Bounds on the charge gap of an acyclic C₁₁H₁₃ radical in the Pariser–Parr–Pople model

The molecule is C₁₁H₁₃, with the SMILES [CH2]C(C(=C)C=C)=C(C=C)C=C. Its 11 carbons, numbered in that order, have one π orbital each, and the 10 bonds are 1–2–3–4, 5–6, 7–8–9, 10–11, 2–7, 3–5 and 7–10. The Hamiltonian is H = −t Σ hᵢⱼ + U Σ nᵢ↑nᵢ↓ + Σ Vᵢⱼ(nᵢ − 1)(nⱼ − 1), where hᵢⱼ = Σσ (c†ᵢσ cⱼσ + h.c.) hops along a bond. Here t = 2.4 eV and U = 11.26 eV. The geometry is idealized as flat, with bonds of 1.4 Å and 120° angles; 1–2–3–4, 1–2–7–10, 2–3–5–6, 2–7–8–9 and 2–7–10–11 are trans. The last sum has each pair of atoms once. At r Å apart, Vᵢⱼ is Ohno's form U/√(1 + (Ur/14.4)²) rounded to 0.01 eV, which at the shortest distances gives 7.59 eV at 1.40 Å, 5.25 eV at 2.425 Å and 4.68 eV at 2.80 Å.

E(N) is the lowest energy of this finite lattice model with N π electrons and any spin. We bound Δ = E(12) + E(10) − 2E(11), the model's ionization energy less its electron affinity.

Bounds are rounded outwards (lower ones down, upper ones up). Differences and percentages come from the printed numbers.

The Hückel levels are ±5.3144, ±4.0203, ±2.4000 (twice), ±1.2941 and 0 eV, so 11 free electrons leave an open shell, with one in the orbital at 0 eV. Atom by atom, the frontier orbital is (0.50, 0, 0, 0, 0, 0, −0.50, 0, 0.50, 0, 0.50) at 0 eV. The interaction alone is least for occupations such as 11111111110, 11111111111 and 21111111111, with 10, 11 and 12 electrons. The graph is bipartite, so particle–hole symmetry gives E(12) = E(10) + 11.26 eV.

energy | N = 10 | N = 11 | N = 12 | second difference
free electrons | −30.8576 | −30.8576 | −30.8576 | 0.0000
least interaction energy | 0 | 0 | 11.26 | 11.26
best determinant found (upper bounds) | −22.430 | −20.231 | −11.170 | 6.862
Lanczos vector (upper bounds) | −24.081 | −21.783 | −12.821 | 6.664

The Lanczos vectors have spins 0, 1/2 and 0. To prove Δ > 0, lower bounds on E(10) and E(12) must add up to more than 2×(−21.783) = −43.566 eV. For each N we minimize ⟨H⟩ over moments for which ⟨A†B⟩ is a positive semidefinite matrix and ⟨A†(Σnᵢ − N)⟩ = 0, and verify the dual solution in interval arithmetic. For N = 11 every multiplet has a member with total Sᶻ = ½, so that is fixed too. Rung 0 draws A and B from 1, cᵢσ, nᵢ, nᵢ↑nᵢ↓, cᵢ↑cᵢ↓ and the spins Sᵢ, and each later rung adds a family, all together with adjoints, spin-rotated images and i ↔ j.

rung | added | most moments | seconds | E(10) ≥ | E(11) ≥ | E(12) ≥ | Δ ≥ | Δ ≤
0 | – | 462 | 0.6 | −32.208 | −30.858 | −20.948 | −9.590 | 24.814
1 | nᵢ↓cᵢ↑ on the 11 atoms | 627 | 0.8 | −28.431 | −25.383 | −17.171 | −2.036 | 13.864
2 | c†ᵢσ cⱼσ′ and cᵢσ cⱼσ′ on the 10 bonds | 1422 | 5.9 | −25.634 | −22.655 | −14.374 | 3.558 | 8.408
3 | Sᶻᵢcⱼ↑ + S⁻ᵢcⱼ↓ on the 10 bonds | 1914 | 12 | −25.180 | −22.332 | −13.920 | 4.466 | 7.762
4 | nᵢcⱼ↑ on the 10 bonds | 2682 | 34 | −24.928 | −22.181 | −13.668 | 4.970 | 7.460
5 | c†ⱼ↓cᵢ↑cᵢ↓ on the 10 bonds | 3714 | 80 | −24.778 | −22.104 | −13.518 | 5.270 | 7.306

Rung 2 is the first to prove Δ > 0. By the last, 11 electrons are favoured over both 10 and 12 for every chemical potential between −21.783 + 24.778 = 2.995 and −13.518 + 21.783 = 8.265 eV. The last brackets on the three energies are 0.697, 0.321 and 0.697 eV wide, which makes that on Δ 2.036 eV wide, or 31% of the trial states' |Δ|.

Rung 4 gives these bounds when it is told less about the sector.

rung 4 with | E(10) ≥ | E(11) ≥ | E(12) ≥ | Δ ≥ | Δ ≤
no condition on Sᶻ | −24.928 | −22.289 | −13.668 | 4.970 | 7.676
only ⟨Σnᵢ⟩ = N | −24.929 | −22.289 | −13.669 | 4.968 | 7.676

These are some of the last rung's uncertified moments, with the trial states' in brackets.

moment | N = 10 | N = 11 | N = 12
⟨n₁⟩ | 0.787 (0.739) | 1.000 (1.000) | 1.213 (1.261)
⟨n₂⟩ | 0.999 (1.003) | 1.000 (1.000) | 1.001 (0.997)
⟨n₃⟩ | 0.977 (1.027) | 1.000 (1.000) | 1.023 (0.973)
⟨n₄⟩ | 0.885 (0.951) | 1.000 (1.000) | 1.115 (1.049)
⟨n₅⟩ | 1.011 (1.047) | 1.000 (1.000) | 0.989 (0.953)
⟨n₆⟩ | 0.868 (0.916) | 1.000 (1.000) | 1.132 (1.083)
⟨n₇⟩ | 0.842 (0.739) | 1.000 (1.000) | 1.158 (1.261)
Σ⟨nᵢ↑nᵢ↓⟩ | 1.532 (1.651) | 1.834 (1.868) | 2.532 (2.651)

For the plain Hubbard model on the same graph, in units of t, rung 3 gives:

model | E(10) | E(11) | E(12) | Δ ≥ | trial Δ | Δ ≤
Hubbard, U = 1t | [−10.844, −10.786] | [−10.467, −10.418] | [−9.844, −9.786] | 0.148 | 0.264 | 0.362
Hubbard, U = 2t | [−9.357, −9.168] | [−8.595, −8.467] | [−7.357, −7.168] | 0.220 | 0.598 | 0.854
Hubbard, U = 4t | [−7.439, −6.997] | [−6.041, −5.807] | [−3.439, −2.997] | 0.736 | 1.620 | 2.088